LiH³⁺ at a bond length of 0.4: bounding the mean inverse distance from the nucleus of charge 1 from both sides by a moment bootstrap

An electron moves around two fixed nuclei on the z axis: A, of charge 3, at z = −0.2, and B, of charge 1, at z = 0.2. Its distances are a from A and b from B. E is the ground-state energy. In atomic units, without the constant Coulomb energy between A and B,
  H = −∇²/2 + V, with V = −3/a − 1/b.
Take it as known from a trial state that E ≤ −6.66863. The trial state's other means are not bounds, however. The task is to bound the mean inverse distance from the nucleus of charge 1 in the exact state, without a basis set.

Use the prolate spheroidal coordinates λ = 5(a + b)/2 and μ = 5(a − b)/2, and let p = λ² − μ², so that λ ≥ 1, −1 ≤ μ ≤ 1 and V = 10μ/p − 20λ/p. The lowest state is unique and has no nodes, so it is a function of λ and μ. With Δ = ∇²,
  |∇λ|² = 25(λ² − 1)/p, |∇μ|² = 25(1 − μ²)/p, ∇λ·∇μ = 0, Δλ = 50λ/p, Δμ = −50μ/p.
The quantity to bound is the mean of O = 5λ/p + 5μ/p. In the trial state, which comes from a large variational calculation, this mean is about 2.346 (computed).

Let ψ be the lowest state, ⟨X⟩ the mean of X with weight |ψ|², and g = ∇ ln ψ. For any function f, ⟨f(H − E)⟩ = 0, which after integrating by parts reads
  ⟨f|g|²/2 + f(V − E) − Δf/4⟩ = 0.
For any vector field Y, integrating by parts gives
  ⟨Y·g + div Y/2⟩ = 0,
where div(h∇v) = ∇h·∇v + hΔv. Here Y and ∇f must stay bounded near the charges, have no jumps, and grow at most like a power, so that no boundary term is left. The bootstrap keeps a few of these identities, forgets that they come from a wave function, and allows any probability distribution of the configuration and of g that satisfies them. The bound is the most extreme mean of any allowed distribution. An identity that this distribution already satisfies can't improve it alone. One that it violates may not either, if other distributions tie with it. To prove a bound, add the identities with multipliers, so that f and Y become sums. Completing the square in g gives
  ⟨f(V − E) − Δf/4 + div Y/2 − |Y|²/(2f)⟩ ≤ 0, provided that f ≥ 0.
As f ≥ 0, this stays true with E raised to −6.66863. Call the function in these brackets U. Then if O + U ≥ C everywhere, ⟨O⟩ ≥ C, and if O − U ≤ C everywhere, ⟨O⟩ ≤ C. “Proved” means that this was verified rigorously for all configurations by Bernstein subdivision. Proved bounds are rounded outwards. Limits are for ε → 0⁺, and a vanishing probability can still add to a mean that is large there. The distributions are rounded, so they meet even the kept identities only to within about 3% of their terms.

Each round scans a list of 27 simple identities for single additions, taking each f with its matching Y. It also looks for groups, by adding all the identities up to some degree and, if they gain, dropping the least useful in turn. It sets aside additions that gain too little, are numerically doubtful, or would bring more than 6 new identities or 14 in all. Of the rest it keeps the one with the largest estimate of ln(old gap/new gap)/(n + 1), even if another has a better bound. Here n is the number of identities added, and the gap is to the trial state's mean of O. Any other additions shown are picked afterwards, and only if their bounds are worse and don't nearly tie. The tests on the distributions also come afterwards, and play no part in the choice.

First the lower bound. Start with (1) and (2):
  (1) f = 1: ⟨|g|²⟩/2 + 10⟨μ/p⟩ − 20⟨λ/p⟩ − E = 0.
  (2) Y = ∇λ: ⟨∇λ·g⟩ + 25⟨λ/p⟩ = 0.
These alone give nothing beyond the range of O itself (computed).

Round 1. Some of the candidate identities:
  (3) f = λ: ⟨λ|g|²⟩/2 − 25⟨λ/p⟩/2 − 20⟨λ²/p⟩ + 10⟨λμ/p⟩ − E⟨λ⟩ = 0.
  (4) Y = λ∇λ: ⟨λ∇λ·g⟩ + 75⟨λ²/p⟩/2 − 25⟨1/p⟩/2 = 0.
  (5) Y = λ∇μ: ⟨λ∇μ·g⟩ − 25⟨λμ/p⟩ = 0.
  (6) Y = ∇μ: ⟨∇μ·g⟩ − 25⟨μ/p⟩ = 0.
  (7) Y = μ∇λ: ⟨μ∇λ·g⟩ + 25⟨λμ/p⟩ = 0.
Adding identities to those kept so far would give (computed):
  (3) and (4): ⟨O⟩ ≥ 1.12
  (5): no gain (meaning under about 1% of what is left to gain)
  (6): ⟨O⟩ ≥ 2.17
  (7): no gain
Keep (6). With f = 1 and Y = 0.6∇λ + 0.6∇μ, ⟨O⟩ ≥ 2.168 is proved.
The allowed distribution with the smallest ⟨O⟩ is about this one (computed), which no wave function has:
  probability 0.859 at λ = 3, μ = −1 (on the axis, 0.40 from A), with g = −0.6∇λ − 0.6∇μ
  probability 0.11 at λ = 1, μ = 0 (between A and B, in the midplane), with g = −0.6∇λ − 0.6∇μ
  probability 0.031 at λ = 1, μ = −0.5 (between A and B, 0.10 from A), with g = −0.6∇λ − 0.6∇μ
  probability 0.09ε at λ = 1 + ε, μ = 1 (at B), with g = −0.6∇λ − 0.6∇μ

Round 2. Some of the candidate identities, tested on this distribution with E = −6.66863:
  (5) as above.
    Here the left side is −2.12 + 7.44 ≈ 5.32.
  (8) f = μ: ⟨μ|g|²⟩/2 + 25⟨μ/p⟩/2 − 20⟨λμ/p⟩ + 10⟨μ²/p⟩ − E⟨μ⟩ = 0.
    Here the left side is −3.94 − 1.04 + 5.96 + 1.63 − 5.83 ≈ −3.22.
  (7) as above.
    Here the left side is 12.9 − 7.4 ≈ 5.5.
  (9) Y = μ∇μ: ⟨μ∇μ·g⟩ + 25⟨1/p⟩/2 − 75⟨μ²/p⟩/2 = 0.
    Here the left side is 0.23 + 3.80 − 6.10 ≈ −2.07.
  (3) as above.
    Here the left side is 12.2 − 6.5 − 23.3 − 3.0 + 18.1 ≈ −2.5.
  (4) as above.
    Here the left side is −38.7 + 43.6 − 3.8 ≈ 1.1.
  (10) Y = λμ∇μ: ⟨λμ∇μ·g⟩ + 25⟨λ/p⟩/2 − 75⟨λμ²/p⟩/2 = 0.
    Here the left side is 0.2 + 6.5 − 14.2 ≈ −7.5.
Adding identities to those kept so far would give (computed):
  (5): no gain
  (10): no gain
  (9): no gain
  (7): no gain
  (3), (4), (5), (7), (8) and (9): ⟨O⟩ ≥ 2.303
Keep (3), (4), (5), (7), (8) and (9). Leaving one of them out would give, for example (computed):
  (3), (4), (7), (8) and (9) alone: ⟨O⟩ ≥ 2.215
  (3), (5), (7), (8) and (9) alone: ⟨O⟩ ≥ 2.192
With f = 1.1593 + 0.1917λ − 0.2426μ and Y = (0.79 + 0.14λ − 0.185μ)∇λ + (0.482 + 0.12λ − 0.17μ)∇μ, ⟨O⟩ ≥ 2.301 is proved.

Round 3. Some of the candidate identities:
  (11) f = λ²: ⟨λ²|g|²⟩/2 + 25⟨1/p⟩/2 − 75⟨λ²/p⟩/2 − 20⟨λ³/p⟩ + 10⟨λ²μ/p⟩ − E⟨λ²⟩ = 0.
  (12) Y = λ²∇λ: ⟨λ²∇λ·g⟩ + 50⟨λ³/p⟩ − 25⟨λ/p⟩ = 0.
  (13) f = μ²: ⟨μ²|g|²⟩/2 − 25⟨1/p⟩/2 + 75⟨μ²/p⟩/2 − 20⟨λμ²/p⟩ + 10⟨μ³/p⟩ − E⟨μ²⟩ = 0.
  (14) Y = μ²∇λ: ⟨μ²∇λ·g⟩ + 25⟨λμ²/p⟩ = 0.
Adding identities to those kept so far would give (computed):
  (11) and (12): ⟨O⟩ ≥ 2.307
  (13) and (14): ⟨O⟩ ≥ 2.326
Keep (13) and (14). Leaving one of them out would give, for example (computed):
  (13) alone: ⟨O⟩ ≥ 2.305
  (14) alone: ⟨O⟩ ≥ 2.317
With f = 1.0131 + 0.192λ − 0.335μ − 0.035μ² and Y = (0.6912 + 0.14λ − 0.25μ − 0.035μ²)∇λ + (0.397 + 0.11λ − 0.22μ)∇μ, ⟨O⟩ ≥ 2.3257 is proved.
The allowed distribution with the smallest ⟨O⟩ is about this one (computed), which no wave function has:
  probability 0.412 at λ = 2.09, μ = −0.8 (0.26 from A), with g = −0.7∇λ − 0.484∇μ
  probability 0.34 at λ = 1.98, μ = 0.48 (0.30 from B), with g = −0.686∇λ − 0.416∇μ
  probability 0.16 at λ = 5.43, μ = −0.26 (1.0 from A), with g = −0.707∇λ − 0.491∇μ
  probability 0.067 at λ = 1, μ = −0.51 (between A and B, 0.098 from A), with g = −0.695∇λ − 0.453∇μ
  probability 0.021 at λ = 1, μ = 0.14 (between A and B, 0.17 from B), with g = −0.687∇λ − 0.411∇μ

Round 4. Some of the candidate identities, tested on this distribution with E = −6.66863:
  (15) f = λμ: ⟨λμ|g|²⟩/2 + 10⟨λμ²/p⟩ − 20⟨λ²μ/p⟩ − E⟨λμ⟩ = 0.
    Here the left side is −3.83 + 2.16 + 5.95 − 4.15 ≈ 0.13.
  (16) Y = λμ∇λ: ⟨λμ∇λ·g⟩ + 75⟨λ²μ/p⟩/2 − 25⟨μ/p⟩/2 = 0.
    Here the left side is 10.4 − 11.2 + 1.1 ≈ 0.3.
  (17) Y = λ²∇μ: ⟨λ²∇μ·g⟩ − 25⟨λ²μ/p⟩ = 0.
    Here the left side is −7.80 + 7.44 ≈ −0.36.
  (18) f = λμ²: ⟨λμ²|g|²⟩/2 − 25⟨λ/p⟩/2 + 25⟨λμ²/p⟩ − 20⟨λ²μ²/p⟩ + 10⟨λμ³/p⟩ − E⟨λμ²⟩ = 0.
    Here the left side is 4.40 − 6.94 + 5.40 − 8.54 − 1.11 + 5.22 ≈ −1.57.
  (19) Y = λμ²∇λ: ⟨λμ²∇λ·g⟩ + 75⟨λ²μ²/p⟩/2 − 25⟨μ²/p⟩/2 = 0.
    Here the left side is −11.8 + 16.0 − 1.5 ≈ 2.7.
  (20) Y = μ³∇μ: ⟨μ³∇μ·g⟩ + 75⟨μ²/p⟩/2 − 125⟨μ⁴/p⟩/2 = 0.
    Here the left side is 0.27 + 4.36 − 3.52 ≈ 1.11.
Adding identities to those kept so far would give (computed):
  (15) and (16): ⟨O⟩ ≥ 2.3301
  (17): ⟨O⟩ ≥ 2.3269
  (18) and (19): ⟨O⟩ ≥ 2.3305
  (20): ⟨O⟩ ≥ 2.3326
Keep (20). With f = 1.0385 + 0.1849λ − 0.377μ − 0.057μ² and Y = (0.7043 + 0.135λ − 0.281μ − 0.05μ²)∇λ + (0.3826 + 0.11λ − 0.26μ + 0.008μ³)∇μ, ⟨O⟩ ≥ 2.3322 is proved.

Now the upper bound. Start with (1) and (2).
With f = 0.5 and Y = 0.6∇λ, ⟨O⟩ ≤ 5.7 is proved.
The allowed distribution with the largest ⟨O⟩ is about this one (computed), which no wave function has:
  probability 1 at λ = 3, μ = 1 (on the axis, 0.40 from B), with g = −1.2∇λ
  probability ε at λ = 1, μ = ε − 1 (at A), with g = −1.2∇λ
  probability 0.63ε at λ = 1 + ε, μ = 1 (at B), with g = −1.2∇λ

Round 1. Some of the candidate identities, tested on this distribution with E = −6.66863:
  (6) as above.
    Here the left side is 0 + 1.50 ≈ 1.50.
  (9) as above.
    Here the left side is 0 + 11.8 − 35.3 ≈ −23.5.
  (3) as above.
    Here the left side is 54.0 − 14.9 − 38.8 + 1.9 + 20.0 ≈ 22.2.
  (4) as above.
    Here the left side is −90.0 + 72.8 − 11.8 ≈ −29.0.
  (5) as above.
    Here the left side is 0 − 4.75 ≈ −4.75.
Adding identities to those kept so far would give (computed):
  (6): ⟨O⟩ ≤ 5.6
  (9): ⟨O⟩ ≤ 3.0
  (3) and (4): no gain
  (5): no gain
Keep (9). With f = 0.5 and Y = 0.46∇λ − 0.17μ∇μ, ⟨O⟩ ≤ 2.98 is proved.
The allowed distribution with the largest ⟨O⟩ is about this one (computed), which no wave function has:
  probability 0.69 at λ = 1.68, μ = −0.62 (0.21 from A), with g = −0.92∇λ − 0.21∇μ
  probability 0.31 at λ = 1.69, μ = 0.62 (0.21 from B), with g = −0.92∇λ + 0.21∇μ

Round 2. Some of the candidate identities, tested on this distribution with E = −6.66863:
  (13) as above.
    Here the left side is 3.10 − 5.11 + 5.89 − 5.28 − 0.38 + 2.56 ≈ 0.78.
  (14) as above.
    Here the left side is −6.62 + 6.61 ≈ −0.01.
  (6) as above.
    Here the left side is −0.51 + 2.44 ≈ 1.93.
  (3) as above.
    Here the left side is 13.6 − 8.6 − 23.1 − 1.6 + 11.2 ≈ −8.5.
  (21) Y = μ²∇μ: ⟨μ²∇μ·g⟩ + 25⟨μ/p⟩ − 50⟨μ³/p⟩ = 0.
    Here the left side is −0.20 − 2.44 + 1.88 ≈ −0.76.
  (8) as above.
    Here the left side is −1.89 − 1.22 + 3.27 + 1.57 − 1.57 ≈ 0.16.
  (7) as above.
    Here the left side is 4.04 − 4.08 ≈ −0.04.
  (11) as above.
    Here the left side is 22.8 + 5.1 − 43.4 − 38.9 − 2.7 + 18.9 ≈ −38.2.
Adding identities to those kept so far would give (computed):
  (13) and (14): ⟨O⟩ ≤ 2.95
  (7) and (8): no gain
  (3), (6), (11) and (21): ⟨O⟩ ≤ 2.51
  (6): ⟨O⟩ ≤ 2.87
  (7): no gain
Keep (3), (6), (11) and (21). Leaving one of them out would give, for example (computed):
  (3), (6) and (21) alone: ⟨O⟩ ≤ 2.76
  (3), (6) and (11) alone: ⟨O⟩ ≤ 2.68
With f = 2.707 − 0.1λ + 0.01λ² and Y = 1.852∇λ + (0.9 − 0.423μ − 0.07μ²)∇μ, ⟨O⟩ ≤ 2.517 is proved.
The allowed distribution with the largest ⟨O⟩ is about this one (computed), which no wave function has:
  probability 0.417 at λ = 1.55, μ = −0.44 (0.22 from A), with g = −0.719∇λ − 0.416∇μ
  probability 0.33 at λ = 3.9, μ = 0.6 (0.66 from B), with g = −0.75∇λ − 0.252∇μ
  probability 0.23 at λ = 1.87, μ = 0.6 (0.25 from B), with g = −0.725∇λ − 0.243∇μ
  probability 0.023 at λ = 1.2, μ = −1 (on the axis, 0.040 from A), with g = −0.712∇λ − 0.482∇μ

Round 3. Some of the candidate identities, tested on this distribution with E = −6.66863:
  (8) as above.
    Here the left side is 1.04 − 0.98 + 1.14 + 1.23 + 0.86 ≈ 3.29.
  (7) as above.
    Here the left side is −3.04 − 1.43 ≈ −4.47.
  (4) as above.
    Here the left side is −37.2 + 42.1 − 4.2 ≈ 0.7.
  (5) as above.
    Here the left side is −3.34 + 1.43 ≈ −1.91.
Adding identities to those kept so far would give (computed):
  (4), (5), (7) and (8): ⟨O⟩ ≤ 2.426
  (4): ⟨O⟩ ≤ 2.488
  (5): ⟨O⟩ ≤ 2.478
Keep (4), (5), (7) and (8). Leaving one of them out would give, for example (computed):
  (4), (7) and (8) alone: ⟨O⟩ ≤ 2.474
  (5), (7) and (8) alone: ⟨O⟩ ≤ 2.453
With f = 1.6758 − 0.192λ + 0.268μ + 0.009λ² and Y = (1.114 − 0.08λ + 0.2μ)∇λ + (0.7 − 0.1λ − 0.173μ − 0.08μ²)∇μ, ⟨O⟩ ≤ 2.429 is proved.
The allowed distribution with the largest ⟨O⟩ is about this one (computed), which no wave function has:
  probability 0.484 at λ = 1.6, μ = −0.22 (0.28 from A), with g = −0.707∇λ − 0.431∇μ
  probability 0.36 at λ = 3.7, μ = −0.1 (0.72 from A), with g = −0.752∇λ − 0.326∇μ
  probability 0.088 at λ = 1.47, μ = −1 (on the axis, 0.094 from A), with g = −0.696∇λ − 0.564∇μ
  probability 0.053 at λ = 3.8, μ = −1 (on the axis, 0.56 from A), with g = −0.755∇λ − 0.511∇μ
  probability 0.015 at λ = 1.2, μ = 1 (on the axis, 0.040 from B), with g = −0.706∇λ − 0.19∇μ

Round 4. Some of the candidate identities, tested on this distribution with E = −6.66863:
  (22) f = λ²μ: ⟨λ²μ|g|²⟩/2 + 25⟨μ/p⟩/2 − 25⟨λ²μ/p⟩ − 20⟨λ³μ/p⟩ + 10⟨λ²μ²/p⟩ − E⟨λ²μ⟩ = 0.
    Here the left side is −11.0 − 1.1 + 7.9 + 14.1 + 3.0 − 11.3 ≈ 1.6.
  (23) Y = λ²μ∇λ: ⟨λ²μ∇λ·g⟩ + 50⟨λ³μ/p⟩ − 25⟨λμ/p⟩ = 0.
    Here the left side is 29.0 − 35.3 + 4.1 ≈ −2.2.
  (13) as above.
    Here the left side is 1.14 − 4.16 + 4.63 − 3.66 − 0.48 + 1.22 ≈ −1.31.
  (20) as above.
    Here the left side is 0.02 + 4.63 − 7.14 ≈ −2.49.
  (14) as above.
    Here the left side is −3.12 + 4.58 ≈ 1.46.
  (17) as above.
    Here the left side is −7.97 + 7.91 ≈ −0.06.
Adding identities to those kept so far would give (computed):
  (22) and (23): ⟨O⟩ ≤ 2.424
  (13), (14) and (20): ⟨O⟩ ≤ 2.405
  (14): ⟨O⟩ ≤ 2.423
  (17): no gain
Keep (13), (14) and (20). Leaving one of them out would give, for example (computed):
  (13) and (20) alone: ⟨O⟩ ≤ 2.414
  (13) and (14) alone: ⟨O⟩ ≤ 2.419
With f = 1.6164 − 0.197λ + 0.378μ + 0.01λ² + 0.11μ² and Y = (1.0658 − 0.08λ + 0.28μ + 0.08μ²)∇λ + (0.73 − 0.1λ − 0.004μ − 0.047μ² − 0.02μ³)∇μ, ⟨O⟩ ≤ 2.408 is proved.

Together, 2.3322 ≤ ⟨O⟩ ≤ 2.408.